Ising network of six spins with a uniform cavity mode

With Pauli matrices X, Y, Z, and no cut-off on the quanta, whose energy is the unit,
H = h + a†a + gV(a + a†), g = 0.3,
h = 0.25(X₁ + X₂ + X₃ + X₄ + X₅ + X₆) − 0.25(Z₁Z₂ + Z₁Z₆ + Z₂Z₃ + Z₂Z₄ + Z₂Z₅ + Z₂Z₆ + Z₃Z₄ + Z₄Z₅),
V = X₁ + X₂ + X₃ + X₄ + X₅ + X₆.
Enclose the lowest energy E.

Bounds are rounded outwards (lower ones down, upper ones up). Gaps come from the printed numbers.

h has the lowest level −2.326. With |A|² = A†A, dropping |a + gV|² leaves h − 0.09V² ≥ −4.894, where
V² = 6 + 2(X₁X₂ + X₁X₃ + X₁X₄ + X₁X₅ + X₁X₆ + X₂X₃ + X₂X₄ + X₂X₅ + X₂X₆ + X₃X₄ + X₃X₅ + X₃X₆ + X₄X₅ + X₄X₆ + X₅X₆).
The bound ignores the commutators
C = [h, V] = −0.5i(Y₁Z₂ + Z₁Y₂ + Y₁Z₆ + Z₁Y₆ + Y₂Z₃ + Z₂Y₃ + Y₂Z₄ + Z₂Y₄ + Y₂Z₅ + Z₂Y₅ + Y₂Z₆ + Z₂Y₆ + Y₃Z₄ + Z₃Y₄ + Y₄Z₅ + Z₄Y₅),
D = [V, C] = −2(Y₁Y₂ − Z₁Z₂ + Y₁Y₆ − Z₁Z₆ + Y₂Y₃ − Z₂Z₃ + Y₂Y₄ − Z₂Z₄ + Y₂Y₅ − Z₂Z₅ + Y₂Y₆ − Z₂Z₆ + Y₃Y₄ − Z₃Z₄ + Y₄Y₅ − Z₄Z₅),
C†C = 4 + 0.5(X₁X₂ + Y₁Y₂ + Z₁Z₂ + Y₁Y₃ + Z₁Z₃ + Y₁Y₄ + Z₁Z₄ + Y₁Y₅ + Z₁Z₅ + X₁X₆ + Y₁Y₆ + Z₁Z₆ + X₂X₃ + Y₂Y₃ + Z₂Z₃ + X₂X₄ + X₂X₅ + Y₂Y₅ + Z₂Z₅ + X₂X₆ + Y₂Y₆ + Z₂Z₆ + X₃X₄ + Y₃Y₄ + Z₃Z₄ + Y₃Y₆ + Z₃Z₆ + X₄X₅ + Y₄Y₅ + Z₄Z₅ + Y₄Y₆ + Z₄Z₆ + Y₅Y₆ + Z₅Z₆) + Y₂Y₄ + Z₂Z₄ + Y₃Y₅ + Z₃Z₅ + 0.5(Y₁Z₂Y₃Z₄ + Y₁Z₂Z₃Y₄ + Z₁Y₂Y₃Z₄ + Z₁Y₂Z₃Y₄ + Y₁Y₂Z₃Z₆ + Y₁Z₂Y₃Z₆ + Z₁Y₂Z₃Y₆ + Z₁Z₂Y₃Y₆ + Y₁Z₂Y₄Z₅ + Y₁Z₂Z₄Y₅ + Z₁Y₂Y₄Z₅ + Z₁Y₂Z₄Y₅ + Y₁Y₂Z₄Z₆ + Y₁Z₂Y₄Z₆ + Z₁Y₂Z₄Y₆ + Z₁Z₂Y₄Y₆ + Y₁Y₂Z₅Z₆ + Y₁Z₂Y₅Z₆ + Z₁Y₂Z₅Y₆ + Z₁Z₂Y₅Y₆ + Y₁Y₃Z₄Z₆ + Y₁Z₃Y₄Z₆ + Z₁Y₃Z₄Y₆ + Z₁Z₃Y₄Y₆ + Y₁Y₄Z₅Z₆ + Y₁Z₄Y₅Z₆ + Z₁Y₄Z₅Y₆ + Z₁Z₄Y₅Y₆ + Y₂Y₃Z₄Z₅ + Y₂Z₃Z₄Y₅ + Z₂Y₃Y₄Z₅ + Z₂Z₃Y₄Y₅ + Y₂Y₃Z₄Z₆ + Y₂Z₃Y₄Z₆ + Z₂Y₃Z₄Y₆ + Z₂Z₃Y₄Y₆ + Y₂Y₄Z₅Z₆ + Y₂Z₄Y₅Z₆ + Z₂Y₄Z₅Y₆ + Z₂Z₄Y₅Y₆) + Y₂Z₃Y₄Z₅ + Z₂Y₃Z₄Y₅.

Eigenstates have ⟨[H, Va]⟩ = ⟨(C − V)a − gV²⟩ = 0. Adding cg times this and its adjoint turns the square into |a + g(1 − c)V − gcC|², and leaves h − g²[(1 + c²)V² − c(1 − c)D + c²C†C]. Its lowest level, a lower bound on E for any c, is at least −4.887 at c = 0.02, −4.885 at 0.03, −4.883 at 0.05, −4.895 at 0.1 and −4.930 at 0.15 (near the best of eleven values tried, 10 ms in all). For c = 0.05 the operator is
h − 0.090225V² + 0.004275D − 0.000225C†C.

The adiabatic bound works with the coordinate q = (a + a†)/2 instead. The zero-point energy of an oscillator of frequency κ gives a†a ≥ (1 − κ²)q² − (1 − κ)/2, and what is left can be minimized at each q. The lowest level of h + 0.6qV is concave in q, so it lies above its chords, and its slope is at most 3.6 in size. At q = −2.4, −2, …, 2.4 it is at least −7.26, −5.855, −4.481, −3.198, −2.275, −2.001, −2.326, −3.297, −4.593, −5.972, −7.378, −8.796, −10.221. With κ = 0.1 the worst piece is −1.706 − 3.545q + 0.99q² − 0.45, at q ≈ 1.790, so E ≥ −5.330. A finer and wider grid gives −5.328 at κ = 0.1, and a coherent state at q = 1.8 gives E ≤ −4.845.

Ritz gives −3.192 with 1 quantum, −3.827 with 2, −4.496 with 4, −4.833 with 8 and −4.8527584 with 16. From below, E ≥ x if every 64×64 pivot Fₙ = h + n − x − (n + 1)g²VFₙ₊₁⁻¹V is positive, where a completed square shows Fₙ ≥ n/2 for large n. With that and Ritz at 30 quanta, E is in [−4.8527590, −4.8527589] (0.1 s). Relative to the shift from h's level (≈ 2.53) the gaps are 1.6% (square), 1.2% (commutator) and 19% (adiabatic).

uncertified means | h | V² | D | C†C
lowest level at c = 0 | −1.79 | 34.48 | 4.84 | 7.87
at c = 0.05 | −1.77 | 34.68 | 4.51 | 7.89
Ritz state, with ⟨a†a⟩ ≈ 3.1 | −1.72 | 35.13 | 3.58 | 8.03

As g varies, with the lower bounds on the left:
g | square | commutator (c) | adiabatic (κ) | E | coherent state
0.075 | −2.410 | −2.403 (0.15) | −2.589 (0.7) | [−2.392, −2.391] | −2.374
0.15 | −2.757 | −2.740 (0.15) | −3.065 (0.35) | [−2.701, −2.700] | −2.659
0.225 | −3.574 | −3.561 (0.1) | −3.965 (0.15) | [−3.519, −3.518] | −3.500
0.3 | −4.894 | −4.883 (0.05) | −5.328 (0.1) | [−4.853, −4.852] | −4.845
0.45 | −8.863 | −8.858 (0.02) | −9.333 (0.05) | [−8.841, −8.840] | −8.839
0.6 | −14.502 | −14.499 (0.01) | −14.989 (0) | [−14.489, −14.488] | −14.479